LiBe⁶⁺ at a bond length of 2.5, lowest π state: bounding the mean inverse distance from the nucleus of charge 3 from both sides by a moment bootstrap

An electron moves around two fixed nuclei on the z axis: A, of charge 4, at z = −1.25, and B, of charge 3, at z = 1.25. Its distances are a from A and b from B. E is the lowest level with angular momentum 1 about the z axis. In atomic units, without the constant Coulomb energy between A and B,
  H = −∇²/2 + V, with V = −4/a − 3/b.
Take it as known from a trial state that E ≤ −3.19627. The trial state's other means are not bounds, however. The task is to bound the mean inverse distance from the nucleus of charge 3 in the exact state, without a basis set.

Use the prolate spheroidal coordinates λ = 2(a + b)/5 and μ = 2(a − b)/5, and let p = λ² − μ², so that λ ≥ 1, −1 ≤ μ ≤ 1 and V = 4μ/(5p) − 28λ/(5p). The lowest state is unique and has no nodes beyond those that its symmetry forces, so it is χ times a function of λ and μ, where χ = x + iy. As ∇²χ = 0, ∇²(χf) = χΔf, where Δf = ∇²f + 2∇χ·∇f/χ. Then
  |∇λ|² = 16(λ² − 1)/(25p), |∇μ|² = 16(1 − μ²)/(25p), ∇λ·∇μ = 0, Δλ = 64λ/(25p), Δμ = −64μ/(25p).
The quantity to bound is the mean of O = 4λ/(5p) + 4μ/(5p). In the trial state, which comes from a large variational calculation, this mean is about 0.442 (computed).

Let ψ be the lowest state, ⟨X⟩ the mean of X with weight |ψ|², and g = ∇ ln(ψ/χ). For any function f, ⟨f(H − E)⟩ = 0, which after integrating by parts reads
  ⟨f|g|²/2 + f(V − E) − Δf/4⟩ = 0.
For any vector field Y, integrating by parts gives
  ⟨Y·g + div Y/2⟩ = 0,
where div includes the weight |χ|², so that div(h∇v) = ∇h·∇v + hΔv. Here Y and ∇f must stay bounded near the charges, have no jumps, and grow at most like a power, so that no boundary term is left. The bootstrap keeps a few of these identities, forgets that they come from a wave function, and allows any probability distribution of the configuration and of g that satisfies them. The bound is the most extreme mean of any allowed distribution. An identity that this distribution already satisfies can't improve it alone. One that it violates may not either, if other distributions tie with it. To prove a bound, add the identities with multipliers, so that f and Y become sums. Completing the square in g gives
  ⟨f(V − E) − Δf/4 + div Y/2 − |Y|²/(2f)⟩ ≤ 0, provided that f ≥ 0.
As f ≥ 0, this stays true with E raised to −3.19627. Call the function in these brackets U. Then if O + U ≥ C everywhere, ⟨O⟩ ≥ C, and if O − U ≤ C everywhere, ⟨O⟩ ≤ C. “Proved” means that this was verified rigorously for all configurations by Bernstein subdivision. Proved bounds are rounded outwards. Limits are for ε → 0⁺, and a vanishing probability can still add to a mean that is large there. The distributions are rounded, so they meet even the kept identities only to within about 3% of their terms.

Each round scans a list of 27 simple identities (26 for the upper bound) for single additions, taking each f with its matching Y. It also looks for groups, by adding all the identities up to some degree and, if they gain, dropping the least useful in turn. It sets aside additions that gain too little, are numerically doubtful, or would bring more than 6 new identities or 14 in all. Of the rest it keeps the one with the largest estimate of ln(old gap/new gap)/(n + 1), even if another has a better bound. Here n is the number of identities added, and the gap is to the trial state's mean of O. Any other additions shown are picked afterwards, and only if their bounds are worse and don't nearly tie. The tests on the distributions also come afterwards, and play no part in the choice.

First the lower bound. Start with (1) and (2):
  (1) f = 1: ⟨|g|²⟩/2 + 4⟨μ/p⟩/5 − 28⟨λ/p⟩/5 − E = 0.
  (2) Y = ∇λ: ⟨∇λ·g⟩ + 32⟨λ/p⟩/25 = 0.
These alone give nothing beyond the range of O itself (computed).

Round 1. Some of the candidate identities:
  (3) Y = ∇μ: ⟨∇μ·g⟩ − 32⟨μ/p⟩/25 = 0.
  (4) f = μ: ⟨μ|g|²⟩/2 + 16⟨μ/p⟩/25 − 28⟨λμ/p⟩/5 + 4⟨μ²/p⟩/5 − E⟨μ⟩ = 0.
  (5) Y = μ∇λ: ⟨μ∇λ·g⟩ + 32⟨λμ/p⟩/25 = 0.
  (6) Y = λ∇μ: ⟨λ∇μ·g⟩ − 32⟨λμ/p⟩/25 = 0.
Adding identities to those kept so far would give (computed):
  (3): ⟨O⟩ ≥ 0.40
  (4) and (5): no gain (meaning under about 1% of what is left to gain)
  (6): no gain
Keep (3). With f = 0.333 and Y = 0.833∇λ + 0.833∇μ, ⟨O⟩ ≥ 0.397 is proved.
The allowed distribution with the smallest ⟨O⟩ is about this one (computed), which no wave function has:
  probability 0.699 at λ = 2, μ = −1 (on the axis, 1.3 from A), with g = −2.5∇λ − 2.5∇μ
  probability 0.25 at λ = 1, μ = −0.5 (between A and B, 0.63 from A), with g = −2.5∇λ − 2.5∇μ
  probability 0.051 at λ = 1, μ = 0 (between A and B, in the midplane), with g = −2.5∇λ − 2.5∇μ
  probability 0.048ε at λ = 1 + ε, μ = 1 (at B), with g = −2.5∇λ − 2.5∇μ

Round 2. Some of the candidate identities, tested on this distribution with E = −3.19627:
  (7) Y = μ∇μ: ⟨μ∇μ·g⟩ + 8⟨1/p⟩/25 − 8⟨μ²/p⟩/5 = 0.
    Here the left side is 0.200 + 0.205 − 0.545 ≈ −0.140.
  (8) f = λ: ⟨λ|g|²⟩/2 − 16⟨λ/p⟩/25 − 28⟨λ²/p⟩/5 + 4⟨λμ/p⟩/5 − E⟨λ⟩ = 0.
    Here the left side is 3.40 − 0.56 − 7.51 − 0.49 + 5.43 ≈ 0.27.
  (9) Y = λ∇λ: ⟨λ∇λ·g⟩ + 8⟨λ²/p⟩/5 − 8⟨1/p⟩/25 = 0.
    Here the left side is −2.24 + 2.14 − 0.21 ≈ −0.31.
  (4) as above.
    Here the left side is −1.65 − 0.24 + 3.41 + 0.27 − 2.63 ≈ −0.84.
  (5) as above.
    Here the left side is 1.12 − 0.78 ≈ 0.34.
  (6) as above.
    Here the left side is −0.482 + 0.779 ≈ 0.297.
Adding identities to those kept so far would give (computed):
  (7): no gain
  (8) and (9): no gain
  (4), (5), (6), (7), (8) and (9): ⟨O⟩ ≥ 0.426
  (6): no gain
Keep (4), (5), (6), (7), (8) and (9). Leaving one of them out would give, for example (computed):
  (4), (5), (6), (7) and (8) alone: ⟨O⟩ ≥ 0.405
  (4), (5), (7), (8) and (9) alone: ⟨O⟩ ≥ 0.407
With f = 0.386 + 0.39λ − 0.45μ and Y = (0.854 + 1.23λ − 1.48μ)∇λ + (−0.16 + 1.2λ − 1.5μ)∇μ, ⟨O⟩ ≥ 0.4256 is proved.
The allowed distribution with the smallest ⟨O⟩ is about this one (computed), which no wave function has:
  probability 0.631 at λ = 1.37, μ = −0.74 (0.79 from A), with g = −2.9∇λ − 2.07∇μ
  probability 0.26 at λ = 1.65, μ = 0.04 (2.0 from B), with g = −2.79∇λ − 1.74∇μ
  probability 0.068 at λ = 1, μ = −0.1 (between A and B, 1.1 from A), with g = −2.72∇λ − 1.45∇μ
  probability 0.041 at λ = 3, μ = −1 (on the axis, 2.5 from A), with g = −3∇λ − 2.46∇μ
  probability 0.023ε at λ = 1/ε + 1, μ = 0 (far away, in the midplane), with g = −3.15∇λ − 3.08∇μ

Round 3. Some of the candidate identities, tested on this distribution with E = −3.19627:
  (10) Y = λμ∇λ: ⟨λμ∇λ·g⟩ + 8⟨λ²μ/p⟩/5 − 8⟨μ/p⟩/25 = 0.
    Here the left side is 1.00 − 1.12 + 0.12 ≈ 0.00.
  (11) f = μ²: ⟨μ²|g|²⟩/2 − 8⟨1/p⟩/25 + 8⟨μ²/p⟩/5 − 28⟨λμ²/p⟩/5 + 4⟨μ³/p⟩/5 − E⟨μ²⟩ = 0.
    Here the left side is 0.89 − 0.21 + 0.43 − 2.09 − 0.16 + 1.24 ≈ 0.10.
  (12) f = λ²: ⟨λ²|g|²⟩/2 + 8⟨1/p⟩/25 − 8⟨λ²/p⟩/5 − 28⟨λ³/p⟩/5 + 4⟨λ²μ/p⟩/5 − E⟨λ²⟩ = 0.
    Here the left side tends to +∞.
  (13) Y = λ²μ∇μ: ⟨λ²μ∇μ·g⟩ + 8⟨λ²/p⟩/25 − 8⟨λ²μ²/p⟩/5 = 0.
    Here the left side is 0.390 + 0.405 − 0.856 ≈ −0.061.
  (14) Y = μ²∇λ: ⟨μ²∇λ·g⟩ + 32⟨λμ²/p⟩/25 = 0.
    Here the left side is −0.502 + 0.477 ≈ −0.025.
  (15) f = μ³: ⟨μ³|g|²⟩/2 − 24⟨μ/p⟩/25 + 72⟨μ³/p⟩/25 − 28⟨λμ³/p⟩/5 + 4⟨μ⁴/p⟩/5 − E⟨μ³⟩ = 0.
    Here the left side is −0.69 + 0.35 − 0.57 + 1.56 + 0.12 − 0.95 ≈ −0.18.
  (16) Y = μ³∇λ: ⟨μ³∇λ·g⟩ + 32⟨λμ³/p⟩/25 = 0.
    Here the left side is 0.392 − 0.357 ≈ 0.035.
Adding identities to those kept so far would give (computed):
  (10): no gain
  (10), (11) and (12): ⟨O⟩ ≥ 0.4321
  (13): ⟨O⟩ ≥ 0.4266
  (11) and (14): ⟨O⟩ ≥ 0.4275
  (15) and (16): ⟨O⟩ ≥ 0.4267
Keep (10), (11) and (12). Leaving one of them out would give, for example (computed):
  (11) and (12) alone: ⟨O⟩ ≥ 0.4288
  (10) and (11) alone: ⟨O⟩ ≥ 0.4274
With f = 1.0921 + 0.19λ − 0.687μ + 0.02λ² + 0.035μ² and Y = (2.66 + 0.9λ − 1.89μ − 0.09λμ)∇λ + (1.34 + 0.5λ − 2.5μ)∇μ, ⟨O⟩ ≥ 0.4317 is proved.
One more round was tried, but did not end in a better proved bound.

Now the upper bound. Start with (1) and (2).
With f = 0.73 and Y = 4∇λ, ⟨O⟩ ≤ 4.7 is proved.

Round 1. Adding identities to those kept so far would give (computed):
  (5): no gain
  (7): ⟨O⟩ ≤ 0.7
  (3): ⟨O⟩ ≤ 3.0
  (4) and (5): ⟨O⟩ ≤ 4.0
Keep (7). With f = 1 and Y = 3∇λ − 2.5μ∇μ, ⟨O⟩ ≤ 0.69 is proved.
The allowed distribution with the largest ⟨O⟩ is about this one (computed), which no wave function has:
  probability 0.61 at λ = 1.38, μ = −0.67 (0.89 from A), with g = −3∇λ − 1.68∇μ
  probability 0.39 at λ = 1.38, μ = 0.67 (0.89 from B), with g = −3∇λ + 1.68∇μ

Round 2. Some of the candidate identities, tested on this distribution with E = −3.19627:
  (8) as above.
    Here the left side is 2.94 − 0.61 − 7.33 − 0.11 + 4.41 ≈ −0.70.
  (9) as above.
    Here the left side is −1.65 + 2.09 − 0.22 ≈ 0.22.
  (4) as above.
    Here the left side is −0.314 − 0.065 + 0.783 + 0.247 − 0.471 ≈ 0.180.
  (5) as above.
    Here the left side is 0.176 − 0.179 ≈ −0.003.
  (3) as above.
    Here the left side is −0.090 + 0.130 ≈ 0.040.
  (17) Y = μ³∇μ: ⟨μ³∇μ·g⟩ + 24⟨μ²/p⟩/25 − 56⟨μ⁴/p⟩/25 = 0.
    Here the left side is 0.122 + 0.296 − 0.310 ≈ 0.108.
Adding identities to those kept so far would give (computed):
  (8) and (9): no gain
  (4) and (5): ⟨O⟩ ≤ 0.663
  (3): no gain
  (17): ⟨O⟩ ≤ 0.595
  (5): no gain
Keep (17). With f = 1 and Y = 3∇λ + (0.8μ³ − 2.92μ)∇μ, ⟨O⟩ ≤ 0.597 is proved.
The allowed distribution with the largest ⟨O⟩ is about this one (computed), which no wave function has:
  probability 0.576 at λ = 1.39, μ = −0.56 (1.0 from A), with g = −3∇λ − 1.49∇μ
  probability 0.34 at λ = 1.38, μ = 0.55 (1.0 from B), with g = −3∇λ + 1.47∇μ
  probability 0.084 at λ = 1.4, μ = −1 (on the axis, 0.50 from A), with g = −3∇λ − 2.12∇μ

Round 3. Some of the candidate identities, tested on this distribution with E = −3.19627:
  (3) as above.
    Here the left side is −0.094 + 0.218 ≈ 0.124.
  (4) as above.
    Here the left side is −0.51 − 0.11 + 1.34 + 0.21 − 0.70 ≈ 0.23.
  (5) as above.
    Here the left side is 0.315 − 0.305 ≈ 0.010.
  (11) as above.
    Here the left side is 0.79 − 0.21 + 0.42 − 2.05 − 0.09 + 1.17 ≈ 0.03.
  (14) as above.
    Here the left side is −0.473 + 0.469 ≈ −0.004.
  (18) Y = μ²∇μ: ⟨μ²∇μ·g⟩ + 16⟨μ/p⟩/25 − 48⟨μ³/p⟩/25 = 0.
    Here the left side is −0.031 − 0.109 + 0.220 ≈ 0.080.
  (19) Y = λμ∇μ: ⟨λμ∇μ·g⟩ + 8⟨λ/p⟩/25 − 8⟨λμ²/p⟩/5 = 0.
    Here the left side is 0.287 + 0.291 − 0.586 ≈ −0.008.
Adding identities to those kept so far would give (computed):
  (3), (4), (5), (11), (14) and (18): ⟨O⟩ ≤ 0.486
  (19): no gain
  (4) and (5): no gain
  (3): no gain
  (11) and (14): ⟨O⟩ ≤ 0.592
Keep (3), (4), (5), (11), (14) and (18). Leaving one of them out would give, for example (computed):
  (3), (4), (5), (11) and (14) alone: ⟨O⟩ ≤ 0.557
  (3), (4), (5), (11) and (18) alone: ⟨O⟩ ≤ 0.530
With f = 0.875 + 1.4μ + 0.73μ² and Y = (2.58 + 3.9μ + 2μ²)∇λ + (0.9 − 0.48μ − 2.6μ² − 1.6μ³)∇μ, ⟨O⟩ ≤ 0.487 is proved.
The allowed distribution with the largest ⟨O⟩ is about this one (computed), which no wave function has:
  probability 0.56 at λ = 1.38, μ = −0.36 (1.3 from A), with g = −3.08∇λ − 1.74∇μ
  probability 0.34 at λ = 1.34, μ = −0.82 (0.65 from A), with g = −3.34∇λ − 1.96∇μ
  probability 0.1 at λ = 1.41, μ = 0.61 (1.0 from B), with g = −2.85∇λ + 0.36∇μ

Round 4. Some of the candidate identities, tested on this distribution with E = −3.19627:
  (8) as above.
    Here the left side is 3.10 − 0.59 − 7.10 − 0.35 + 4.38 ≈ −0.56.
  (10) as above.
    Here the left side is 0.749 − 0.939 + 0.104 ≈ −0.086.
  (12) as above.
    Here the left side is 4.24 + 0.22 − 2.03 − 9.69 − 0.47 + 6.00 ≈ −1.73.
  (6) as above.
    Here the left side is −0.576 + 0.558 ≈ −0.018.
  (9) as above.
    Here the left side is −1.62 + 2.03 − 0.22 ≈ 0.19.
Adding identities to those kept so far would give (computed):
  (8), (10) and (12): ⟨O⟩ ≤ 0.459
  (6): ⟨O⟩ ≤ 0.483
  (8) and (9): ⟨O⟩ ≤ 0.485
Keep (8), (10) and (12). Leaving one of them out would give, for example (computed):
  (8) and (12) alone: ⟨O⟩ ≤ 0.468
  (8) and (10) alone: no gain
With f = 1.494 − 0.19λ + 1.45μ + 0.03λ² + 0.82μ² and Y = (3.643 + 3.8μ + 0.19λμ + 2.4μ²)∇λ + (1.48 − 1.03μ − 3μ² − 1.84μ³)∇μ, ⟨O⟩ ≤ 0.4594 is proved.

Together, 0.4317 ≤ ⟨O⟩ ≤ 0.4594.